Ising model on the stuffed honeycomb lattice, with J₁, J₁′, J₂, J₂′ and J₃′

The infinite stuffed honeycomb lattice consists of the integer points (x, y), of type A where x − y is divisible by 3 and B elsewhere, with metric R² = x² + xy + y². Each site has a spin σ = ±1, and H = Σ J σᵢσⱼ, counting each pair once, with couplings labelled by symmetry class.

class | R² | example | pairs per site
1 | 1 | (0,0) to (1,0), A–B | 2
1′ | 1 | (1,0) to (0,1), B–B | 1
2 | 3 | (2,0) to (0,1), B–B | 2
2′ | 3 | (0,0) to (1,1), A–A | 1
3′ | 4 | (−1,0) to (1,0), B–B | 1

Bound the ground-state energy per site, E₀, for (J₁, J₁′, J₂, J₂′, J₃′) = (8, 8, 1, −1, 2), (10, 4, 4, −2, 3), (3, 3, 1, −1, −1), (10, 7, 7, −5, 1) and (20, 18, 7, 2, 8).

With spatial averages C = ⟨σᵢσⱼ⟩, the energy per site is E = 2J₁C₁ + J₁′C₁′ + 2J₂C₂ + J₂′C₂′ + J₃′C₃′. An inequality that holds in every state of a small cluster can be averaged over all the cluster's symmetry images. That makes it a linear constraint on these moments in any configuration, periodic or not. Below, a, b, c, … are the values on a cluster's sites, in order, and brackets give the classes of their pairs. Each step adds a constraint that the last optimum violates, and minimizes E again. The steps were picked from a wider search, with the final certificate known.

For (8, 8, 1, −1, 2), E = 16C₁ + 8C₁′ + 2C₂ − C₂′ + 2C₃′. Term by term, E ≥ −29 at the moments (C₁, C₁′, C₂, C₂′, C₃′) = (−1, −1, −1, 1, −1).
On the equilateral triangle a (0,0), b (1,0), c (0,1) [ab, ac in class 1; bc in 1′], ⟨(a+b+c)²⟩ = 3 + 4C₁ + 2C₁′ ≥ 1, as the sum is odd, so L₁ = 1 + 2C₁ + C₁′ ≥ 0. It was −2 at the last optimum; now linear programming gives E ≥ −13 at (−1, 1, −1, 1, −1).
On the equilateral triangle a (2,0), b (0,1), c (1,2) [all pairs in class 2], (a+b+c)² ≥ 1 gives L₂ = 1 + 3C₂ ≥ 0. It was −2; now E ≥ −35/3 at (−1, 1, −1/3, 1, −1).
On (−1,0), (0,0), (1,0) [ab, bc in 1; ac in 3′], (a+b+c)² ≥ 1 gives L₃ = 1 + 2C₁ + C₃′ ≥ 0. It was −2, but (0, −1, −1/3, 1, −1) still reaches −35/3.
On (1,0), (2,0), (0,1) [ab, ac in 1′; bc in 2], (a+b+c)² ≥ 1 gives L₄ = 1 + 2C₁′ + C₂ ≥ 0. It was −4/3; now E ≥ −31/3 at (−1/3, −1/3, −1/3, 1, −1/3).
On a (0,−1), b (−1,0), c (0,0), d (1,0), e (0,1) [ac, bc, cd, ce in 1; ab, de in 1′; ad, be in 2; ae, bd in 3′], ⟨(a+b+c+d+e)²⟩ = 5 + 8C₁ + 4C₁′ + 4C₂ + 4C₃′ ≥ 1, so L₅ = 1 + 2C₁ + C₁′ + C₂ + C₃′ ≥ 0. It was −2/3; now E ≥ −9 at (−2/3, 1/3, −1/3, 1, 1/3).
The certificate is E + 9 = 6L₁ + 2L₅ + (1 − C₂′), in which no term is negative. From above, a search of periodic cells suggests σ = −1 only where x − y ≡ 1 mod 3 (3-site cell). Per cell 3 of 6, 3 of 3, 0 of 6, 0 of 3 and 3 of 3 pairs are antiparallel, and the moments are (0, −1, 1, 1, −1), so E₀ = −9.
Relative to the ordering energy (a uniformly random configuration’s energy minus this one’s), 9, the gap went 222%, 44%, 30%, 30%, 15%, 0, and dropping one constraint reopens it to 133% (L₁) or 15% (L₅).

For (10, 4, 4, −2, 3), E = 20C₁ + 4C₁′ + 8C₂ − 2C₂′ + 3C₃′. With L₁ to L₅, E ≥ −53/3 at (−1, 1, −1/3, 1, 1).
On (−1,0), (0,0), (0,1) [ab, bc in 1; ac in 2], (a+b+c)² ≥ 1 gives L₆ = 1 + 2C₁ + C₂ ≥ 0. It was −4/3; now E ≥ −12 at (−1/2, 0, 0, 1, 0).
On a (1,0), b (2,0), c (0,1), d (1,1), e (2,1), f (0,2) [ad, bd, cd, de, df in 1; ab, ac, be, cf in 1′; ae, af, bc, ef in 2; bf, ce in 3′], ⟨(a+b+c+2d+e+f)²⟩ = 9 + 20C₁ + 8C₁′ + 8C₂ + 4C₃′ ≥ 1, so L₇ = 2 + 5C₁ + 2C₁′ + 2C₂ + C₃′ ≥ 0. It was −1/2; now E ≥ −11 at (−3/5, 1/5, 1/5, 1, 1/5).
On the centred hexagon a (1,0), b (2,0), c (0,1), d (1,1), e (2,1), f (0,2), g (1,2) [ad, bd, cd, de, df, dg in 1; ab, ac, be, cf, eg, fg in 1′; ae, af, bc, bg, cg, ef in 2; ag, bf, ce in 3′], ⟨(a+b+c+3d+e+f+g)²⟩ = 15 + 36C₁ + 12C₁′ + 12C₂ + 6C₃′ ≥ 1, so L₈ = 7 + 18C₁ + 6C₁′ + 6C₂ + 3C₃′ ≥ 0. It was −4/5, but (−1/3, 1/3, −1/3, 1, −1/3) still reaches −11.
On (0,0), (2,0), (1,1) [bc in 1; ac in 2′; ab in a further class 3, with R² = 4], (b+c−a)² ≥ 1 gives 1 + C₁ − C₂′ − C₃ ≥ 0. On a (1,−1), b (0,0), c (1,0), d (2,0), e (0,1) [ab, bc, be in 1; ac, cd, ce in 1′; ad, ae, de in 2; bd in 3], ⟨(a+b−c+d+e)²⟩ = 5 + 2C₁ − 6C₁′ + 6C₂ + 2C₃ ≥ 1, so 2 + C₁ − 3C₁′ + 3C₂ + C₃ ≥ 0. Adding these two cancels C₃ and leaves L₉ = 3 + 2C₁ − 3C₁′ + 3C₂ − C₂′ ≥ 0. It was −2/3; now E ≥ −32/3 at (−1/2, 1/3, 0, 1, 0).
The certificate is E + 32/3 = (1/4)L₃ + L₆ + (11/12)L₈ + (1/2)L₉ + (3/2)(1 − C₂′). Take σ = −1 only at (0,0), (3,0), (0,1), (1,1), (0,3), (1,3), with periods (2,2), (−2,4) (12-site 2×2 cell). Per cell 18 of 24, 4 of 12, 12 of 24, 0 of 12 and 6 of 12 pairs are antiparallel, which matches the optimum, so E₀ = −32/3.
Relative to the ordering energy, 32/3, the gap went 66%, 13%, 3.1%, 3.1%, 0, and dropping one constraint reopens it to 3.1% (L₃), 1.6% (L₆), 3.1% (L₈) or 3.1% (L₉). The simpler choice of σ = −1 only at (1,0), (0,1), (0,2), (1,2), with periods (3,0), (0,3) (9-site √3×√3 cell) has moments (−1/3, 1/9, −1/3, 1, 1/9), so the certificate's nonzero term is L₃ = 4/9, and it lies (1/4)·(4/9) = 1/9 above the lower bound.

For (3, 3, 1, −1, −1), E = 6C₁ + 3C₁′ + 2C₂ − C₂′ − C₃′. With L₁ to L₉, E ≥ −17/3 at (−1/3, −1/3, −1/3, 1, 1).
On a (1,−1), b (0,0), c (1,0), d (2,0), e (0,1), f (1,1) [ab, bc, be, cf, df, ef in 1; ac, cd, ce in 1′; ad, ae, de in 2; bf in 2′; af, bd in 3], ⟨(2a+2b+c+d+e−f)²⟩ = 12 + 10C₁ + 8C₁′ + 10C₂ − 4C₂′, so L₁₀ = 6 + 5C₁ + 4C₁′ + 5C₂ − 2C₂′ ≥ 0. It was −2/3; now E ≥ −71/13 at (−5/13, −3/13, −3/13, 1, 1).
On the centred hexagon a (1,−1), b (2,−1), c (0,0), d (1,0), e (2,0), f (0,1), g (1,1) [ab, ac, bd, be, cd, cf, dg, eg, fg in 1; ad, de, df in 1′; ae, af, ef in 2; bc, bg, cg in 2′; ag, bf, ce in 3], ⟨(2a+b+c+2d+e+f−g)²⟩ = 13 + 12C₁ + 16C₁′ + 10C₂ − 2C₂′ ≥ 1, so L₁₁ = 6 + 6C₁ + 8C₁′ + 5C₂ − C₂′ ≥ 0. It was −4/13; now E ≥ −27/5 at (−2/5, −1/5, −1/5, 1, 1).
On (0,0), (2,0), (1,1) [bc in 1; ac in 2′; ab in 3], (b+c−a)² ≥ 1 gives 1 + C₁ − C₂′ − C₃ ≥ 0. On a (1,−1), b (0,0), c (1,0), d (2,0), e (0,1) [ab, bc, be in 1; ac, cd, ce in 1′; ad, ae, de in 2; bd in 3], ⟨(a+b+c+d+e)²⟩ = 5 + 6C₁ + 6C₁′ + 6C₂ + 2C₃ ≥ 1, so 2 + 3C₁ + 3C₁′ + 3C₂ + C₃ ≥ 0. Adding these two cancels C₃ and leaves L₁₂ = 3 + 4C₁ + 3C₁′ + 3C₂ − C₂′ ≥ 0. It was −4/5; now E ≥ −5 at (−1/2, 0, 0, 1, 1).
The certificate is E + 5 = (3/2)L₁ + (1/2)L₆ + (1/2)L₁₂ + (1/2)(1 − C₂′) + (1 − C₃′). Take σ = −1 only at (0,0), (3,0), (0,1), (1,1), (2,1), (0,3), with periods (2,2), (−2,4) (12-site 2×2 cell). Per cell 18 of 24, 6 of 12, 12 of 24, 0 of 12 and 0 of 12 pairs are antiparallel, which matches the optimum, so E₀ = −5.
Relative to the ordering energy, 5, the gap went 13%, 9.2%, 8.0%, 0, and dropping one constraint reopens it to 22% (L₁), 2.7% (L₆) or 8.0% (L₁₂). For general couplings the multipliers are (3J₁ + J₁′ − 6J₂)/4 on L₁, (3J₁ − 3J₁′ + 2J₂)/4 on L₆, (J₁′ + 2J₂ − J₁)/4 on L₁₂, (J₁ − J₁′ − 2J₂ − 4J₂′)/4 on (1 − C₂′) and −J₃′ on (1 − C₃′). Varying J₁′ alone, the proof holds for 1 ≤ J₁′ ≤ 11/3. Below 1 the structure is beaten by σ = −1 on type A and σ = +1 on type B, with moments (−1, 1, 1, 1, 1).

For (10, 7, 7, −5, 1), E = 20C₁ + 7C₁′ + 14C₂ − 5C₂′ + C₃′. With L₁ to L₁₂, E ≥ −139/9 at (−1/3, 1/9, −1/3, 1, 1/9).
The certificate is E + 139/9 = (17/18)L₂ + (25/6)L₆ + L₇ + (5/3)L₁₂ + (10/3)(1 − C₂′). Take σ = −1 only at (1,0), (0,1), (0,2), (1,2), with periods (3,0), (0,3) (9-site √3×√3 cell). Per cell 12 of 18, 4 of 9, 12 of 18, 0 of 9 and 4 of 9 pairs are antiparallel, which matches the optimum, so E₀ = −139/9.
Relative to the ordering energy, 139/9, dropping one constraint reopens the gap to 0.58% (L₆) or 9.0% (L₁₂). Dropping just L₂ or L₇ costs nothing. As C₁ = −1/3 − (1/6)L₂ + (1/2)L₆, any configuration within ε of E₀ has −1/3 − (3/17)ε ≤ C₁ ≤ −1/3 + (3/25)ε.

For (20, 18, 7, 2, 8), E = 40C₁ + 18C₁′ + 14C₂ + 2C₂′ + 8C₃′. With L₁ to L₁₂, E ≥ −98/5 at (−1/5, −3/5, 1/5, −1, −1/5).
On (2,−1), (0,0), (1,1) [all pairs in class 2′], (a+b+c)² ≥ 1 gives L₁₃ = 1 + 3C₂′ ≥ 0. It was −2; now E ≥ −274/15 at (−1/5, −3/5, 1/5, −1/3, −1/5).
On a (1,0), b (2,0), c (0,1), d (1,1), e (0,2) [ad, bd, cd, de in 1; ab, ac, ce in 1′; ae, bc in 2; be in 3′], ⟨(a+b+c+d+e)²⟩ = 5 + 8C₁ + 6C₁′ + 4C₂ + 2C₃′ ≥ 1, so L₁₄ = 2 + 4C₁ + 3C₁′ + 2C₂ + C₃′ ≥ 0. It was −2/5; now E ≥ −18 at (−1/3, −1/3, 1/3, −1/3, −1/3).
On (0,0), (2,0), (0,1) [ac in 1; bc in 2; ab in 3], (a−b+c)² ≥ 1 gives 1 + C₁ − C₂ − C₃ ≥ 0. On a (2,−1), b (0,0), c (1,0), d (0,1), e (1,1) [ac, bc, bd, ce, de in 1; cd in 1′; ab, ae, be in 2′; ad in 3], ⟨(a+b+c+d+e)²⟩ = 5 + 10C₁ + 2C₁′ + 6C₂′ + 2C₃ ≥ 1, so 2 + 5C₁ + C₁′ + 3C₂′ + C₃ ≥ 0. Adding these two cancels C₃ and leaves L₁₅ = 3 + 6C₁ + C₁′ − C₂ + 3C₂′ ≥ 0. It was −2/3; now E ≥ −158/9 at (−1/3, −1/3, 1/3, −1/9, −1/3).
The certificate is E + 158/9 = (8/9)L₁ + (4/3)L₅ + (44/9)L₇ + (16/9)L₁₄ + (2/3)L₁₅. Take σ = −1 only where 4x − y ≡ 0, 2, 3, 5, 8, 10, 11, 12, 14 mod 18 (18-site cell). Per cell 24 of 36, 12 of 18, 12 of 36, 10 of 18 and 12 of 18 pairs are antiparallel, which matches the optimum, so E₀ = −158/9.
Relative to the ordering energy, 158/9, the gap went 12%, 4.1%, 2.5%, 0, and dropping one constraint reopens it to 0.36% (L₇), 4.1% (L₁₄) or 2.5% (L₁₅). Dropping just L₁ or L₅ costs nothing. For general couplings the multipliers are (6J₁ + 3J₁′ − 24J₂ − 11J₂′ + 3J₃′)/9 on L₁, (6J₃′ − 6J₂ − J₂′)/3 on L₅, (6J₁ − 6J₁′ + 12J₂ − 2J₂′ − 6J₃′)/9 on L₇, (6J₁′ + 6J₂ + 5J₂′ − 6J₁ − 3J₃′)/9 on L₁₄ and J₂′/3 on L₁₅. Varying J₁′ alone, the proof holds for 46/3 ≤ J₁′ ≤ 76/3. Above 76/3 the structure is beaten by σ = −1 only where x − y ≡ 0, 1, 4 mod 6 (6-site cell), with moments (0, −1, 1, −1/3, −1).

The searches whose results were kept took 0.2 s, with candidate clusters and inequalities already listed.